Anticommutation bounds for the Ising–Dzyaloshinskii–Moriya model on a sawtooth chain of 3 triangles

With Pauli matrices X, Y, Z on 7 sites, H is the sum of
3ZᵢZⱼ + XᵢYⱼ − YᵢXⱼ on i–j = 1–2, 1–3, 2–3, 3–4, 3–5, 4–5, 5–6, 5–7, 6–7
Bound its lowest eigenvalue E₀.

Bounds, including those on the stars' eigenvalues, are rounded outwards (lower ones down, upper ones up). Percentages come from the printed bounds.

The 27 terms alone give E₀ ≥ −9×3 − 18×1 = −45. If strings P anticommute in pairs, (Σ cP)² = Σ c². Split H into such groups, and add up their minima:
  3Z₁Z₂ + X₁Y₃ − Y₂X₃ ≥ −√11
  X₁Y₂ − Y₁X₃ + 3Z₂Z₃ ≥ −√11
  −Y₁X₂ ≥ −1
  3Z₁Z₃ + X₂Y₃ + X₃Y₄ ≥ −√11
  3Z₃Z₄ − Y₃X₅ + X₄Y₅ ≥ −√11
  −Y₃X₄ + X₃Y₅ + 3Z₄Z₅ ≥ −√11
  3Z₃Z₅ − Y₄X₅ − Y₅X₇ ≥ −√11
  3Z₅Z₆ + X₅Y₇ − Y₆X₇ ≥ −√11
  X₅Y₆ + 3Z₅Z₇ + X₆Y₇ ≥ −√11
  −Y₅X₆ + 3Z₆Z₇ ≥ −√10
So E₀ ≥ −8×√11 − 1 − √10 ≥ −30.696.

Halving some terms between two groups does better:
  1.5Z₁Z₂ + 0.5X₁Y₃ − 0.5Y₂X₃ ≥ −√2.75
  1.5Z₁Z₂ − 0.5Y₁X₃ + 0.5X₂Y₃ ≥ −√2.75
  0.5X₁Y₂ + 1.5Z₁Z₃ + 0.5X₂Y₃ ≥ −√2.75
  0.5X₁Y₂ − 0.5Y₁X₃ + 1.5Z₂Z₃ ≥ −√2.75
  −0.5Y₁X₂ + 1.5Z₁Z₃ − 0.5Y₂X₃ ≥ −√2.75
  −0.5Y₁X₂ + 0.5X₁Y₃ + 1.5Z₂Z₃ ≥ −√2.75
  1.5Z₃Z₄ + 0.5X₃Y₅ − 0.5Y₄X₅ ≥ −√2.75
  1.5Z₃Z₄ − 0.5Y₃X₅ + 0.5X₄Y₅ ≥ −√2.75
  0.5X₃Y₄ + 1.5Z₃Z₅ + 0.5X₄Y₅ ≥ −√2.75
  0.5X₃Y₄ − 0.5Y₃X₅ + 1.5Z₄Z₅ ≥ −√2.75
  −0.5Y₃X₄ + 1.5Z₃Z₅ − 0.5Y₄X₅ ≥ −√2.75
  −0.5Y₃X₄ + 0.5X₃Y₅ + 1.5Z₄Z₅ ≥ −√2.75
  1.5Z₅Z₆ + 0.5X₅Y₇ − 0.5Y₆X₇ ≥ −√2.75
  1.5Z₅Z₆ − 0.5Y₅X₇ + 0.5X₆Y₇ ≥ −√2.75
  0.5X₅Y₆ + 1.5Z₅Z₇ + 0.5X₆Y₇ ≥ −√2.75
  0.5X₅Y₆ − 0.5Y₅X₇ + 1.5Z₆Z₇ ≥ −√2.75
  −0.5Y₅X₆ + 1.5Z₅Z₇ − 0.5Y₆X₇ ≥ −√2.75
  −0.5Y₅X₆ + 0.5X₅Y₇ + 1.5Z₆Z₇ ≥ −√2.75
So E₀ ≥ −18×√2.75 ≥ −29.850.

Or split H into stars, each with half of each of one site's bonds. Their lowest eigenvalues are at least −3.562 for {1,2,4,6,7} and −6.425 for {3,5}, so E₀ ≥ −30.66.

From above, take a stabilizer state with Z₁Z₂ = X₁Y₂ = Z₄Z₅ = X₄Y₅ = Z₆Z₇ = X₆Y₇ = −1. Then Y₁X₂ = Z₁Z₂·X₁Y₂ = +1, Y₄X₅ = Z₄Z₅·X₄Y₅ = +1 and Y₆X₇ = Z₆Z₇·X₆Y₇ = +1. The other 18 terms average 0, as each anticommutes with one of these (Z₁Z₃ with X₁Y₂, X₁Y₃ with Z₁Z₂, Y₁X₃ with Z₁Z₂, Z₂Z₃ with X₁Y₂, X₂Y₃ with Z₁Z₂, Y₂X₃ with Z₁Z₂, Z₃Z₄ with X₄Y₅, X₃Y₄ with Z₄Z₅, …). So E₀ ≤ −3×3 − 6×1 = −15.

Diagonalization certifies −18.11032 ≤ E₀ ≤ −18.11031. Relative to that upper bound, the groups are 65% off, the stars 69% and the stabilizer state 17%. A moment bound minimizes ⟨H⟩ requiring only ⟨O†O⟩ ≥ 0, for O in the span of 1 and:
  the 21 single Paulis (105 moments after symmetry): E₀ ≥ −29.089, 61% off
  the 27 terms, knowing only which anticommute (Lovász): E₀ ≥ −29.697, 64% off
  the terms, with their true products (240 moments): E₀ ≥ −19.326, 6.7% off
  + all strings on a site or bond (884 moments, 0.5 s): E₀ ≥ −18.894, 4.3% off
  + products of touching terms (1860 moments, 4 s): E₀ ≥ −18.129, 0.10% off
  + products of any two terms (3087 moments, 23 s): E₀ ≥ −18.11032, <0.001% off

Uncertified means of each type of term:
term | Lovász | last relaxation | a ground state
ZZ | −0.909 | −0.326 | −0.326
XY | −0.285 | −0.517 | −0.517
YX | 0.285 | 0.517 | 0.517